A four-state model of the C1–C5 spin correlation in divinylamine, bounded by hand

Divinylamine, C₄H₇N, is the planar all-trans zigzag CH₂–CH–NH–CH–CH₂, numbered 1 to 5 in that order. Its chain bonds lie in the yz plane at ±30° to +y, with the even atoms towards +z, and all its angles are 120°. Its bonds, and their symmetric copies, are C1–C2 = 1.35, C2–N3 = 1.39, C–H = 1.09 and N–H = 1.01 Å. Take the Coulomb Hamiltonian Ĥ of 6 π electrons (32 more are frozen) in 5 orbitals: π₁² π₂² π₃² of Hartree–Fock (RHF) in cc-pVDZ, and the 2 virtual π combinations closest to the STO-3G space. A is the C1–C5 spin correlation, the scalar product of the π spins on the two atoms. Atomic orbitals are the valence STO-3G functions, projected on the active orbitals and Löwdin-orthogonalized.

Keep only the RHF determinant Φ and the normalized parts π₂ π₃ → π₄ π₅ of ĤΦ, π₃² → π₄² of AΦ and π₂² → π₄² of ĤΦ. In that order, rounding defines a finite model. With rows separated by semicolons, the energy above Φ's, in 0.01 Eh, is
H = [0, 11, 6, 7; 11, 107, −21, −16; 6, −21, 69, 11; 7, −16, 11, 85],
and A = −0.0083 + 0.01B, with
B = [0, 2, 11, −9; 2, −4, −11, 9; 11, −11, −31, 11; −9, 9, 11, 0].
Enclose ⟨B⟩ in the lowest eigenvector ψ of H, whose eigenvalue is E₀. Bounds are rounded outwards.

The bounds on s² and 2sΔ, and the second proof's energy U, are rounded up before they are used. Widths and the percentage come from the printed numbers.

Without its first row and column, H has Gershgorin discs that start at 107 − 21 − 16 = 70, 69 − 21 − 11 = 37 and 85 − 16 − 11 = 58. By interlacing, its second eigenvalue is at least β = 37. The discs of B give −64 ≤ B ≤ 29. A trial vector with mean energy U and variance σ² is within an angle of ψ whose sine s obeys s² ≤ σ²/(σ² + (β − U)²). If B has mean b and variance Δ² in it, splitting ψ along and across it gives b − 2sΔ − s²(b + 64) ≤ ⟨B⟩ ≤ b + 2sΔ + s²(29 − b).

Φ itself has U = b = 0, σ² = 11² + 6² + 7² = 206 and Δ² = 2² + 11² + 9² = 206. So s² ≤ 206/(206 + 37²) ≈ 0.131, 2sΔ ≤ 10.4, and ⟨B⟩ lies in [−19, 15].

First-order perturbation theory gives (1, −11/107, −6/69, −7/85), and 20 times that rounds to v = (20, −2, −2, −2). Then v·v = 412, Hv = (−48, 80, 2, −20) and Bv = (−8, 52, 282, −220), so U = −1084/412 ≈ −2.6311, σ² = 9108/412 − U² ≈ 15.184, b = −388/412 ≈ −0.942 and Δ² = 130692/412 − b² ≈ 316.3. So s² ≤ 15.184/(15.184 + 39.631²) ≈ 0.00958, 2sΔ ≤ 3.49, and ⟨B⟩ lies in [−5.1, 2.9].

Correcting each entry but the first by its residual over H_ii − U gives (20, −2 − 74.7/109.6, −2 + 3.3/71.6, −2 + 25.3/87.6), and 5 times that rounds to v = (100, −13, −10, −9). Then v·v = 10350, Hv = (−266, 63, 84, 33) and Bv = (−55, 281, 1454, −1127), so U = −28556/10350 ≈ −2.759034, σ² = 82870/10350 − U² ≈ 0.39450, b = −13550/10350 ≈ −1.309 and Δ² = 3466231/10350 − b² ≈ 333.2. So s² ≤ 0.39450/(0.39450 + 39.759²) ≈ 0.000250, 2sΔ ≤ 0.578, and ⟨B⟩ lies in [−2.0, −0.7].

A second proof needs no gap. If H + λB − L is positive, its mean in ψ gives λ⟨B⟩ ≥ L − E₀ ≥ L − U, with U = −2.759 from the last v. Each L is just under the lowest eigenvalue of H + λB, found numerically, at the best of 12 round λ of each sign. For λ = 0.05 and L = −2.8572 that matrix is [2.8572, 11.1, 6.55, 6.55; 11.1, 109.6572, −21.55, −15.55; 6.55, −21.55, 70.3072, 11.55; 6.55, −15.55, 11.55, 87.8572]. Eliminating from the last row up, exactly but shown rounded, leaves [2.36888, 12.2593, 5.68892; 12.2593, 106.90498, −19.50575; 5.68892, −19.50575, 68.7888], then [1.8984, 13.87244; 13.87244, 101.37393], and finally 1.8984 − 13.87244²/101.37393 ≈ 3×10⁻⁵. All pivots are positive, so ⟨B⟩ ≥ (−2.8572 + 2.759)/0.05 = −1.964.

For λ = −0.05 and L = −2.6994 that matrix is [2.6994, 10.9, 5.45, 7.45; 10.9, 109.8994, −20.45, −16.45; 5.45, −20.45, 73.2494, 10.45; 7.45, −16.45, 10.45, 87.6994]. Eliminating from the last row up, exactly but shown rounded, leaves [2.06653, 12.29742, 4.56228; 12.29742, 106.81383, −18.48987; 4.56228, −18.48987, 72.00421], then [1.77746, 13.46896; 13.46896, 102.06584], and finally 1.77746 − 13.46896²/102.06584 ≈ 5×10⁻⁵. All pivots are positive, so ⟨B⟩ ≤ (−2.6994 + 2.759)/(−0.05) = −1.192.

The second proof's interval is 1.7 times narrower than the first proof's best. Together they put ⟨B⟩ in [−1.964, −1.192], and this model's ⟨A⟩ in [−0.02794, −0.02022]. Diagonalization (uncertified) gives E₀ = −2.7651, a second eigenvalue of 60.0 against β = 37, and ⟨B⟩ = −1.572, of whose size the width is 49%. With all ¹A₁ states of these orbitals, ⟨A⟩ would be −0.016; the bounds cover neither the truncation nor the rounding.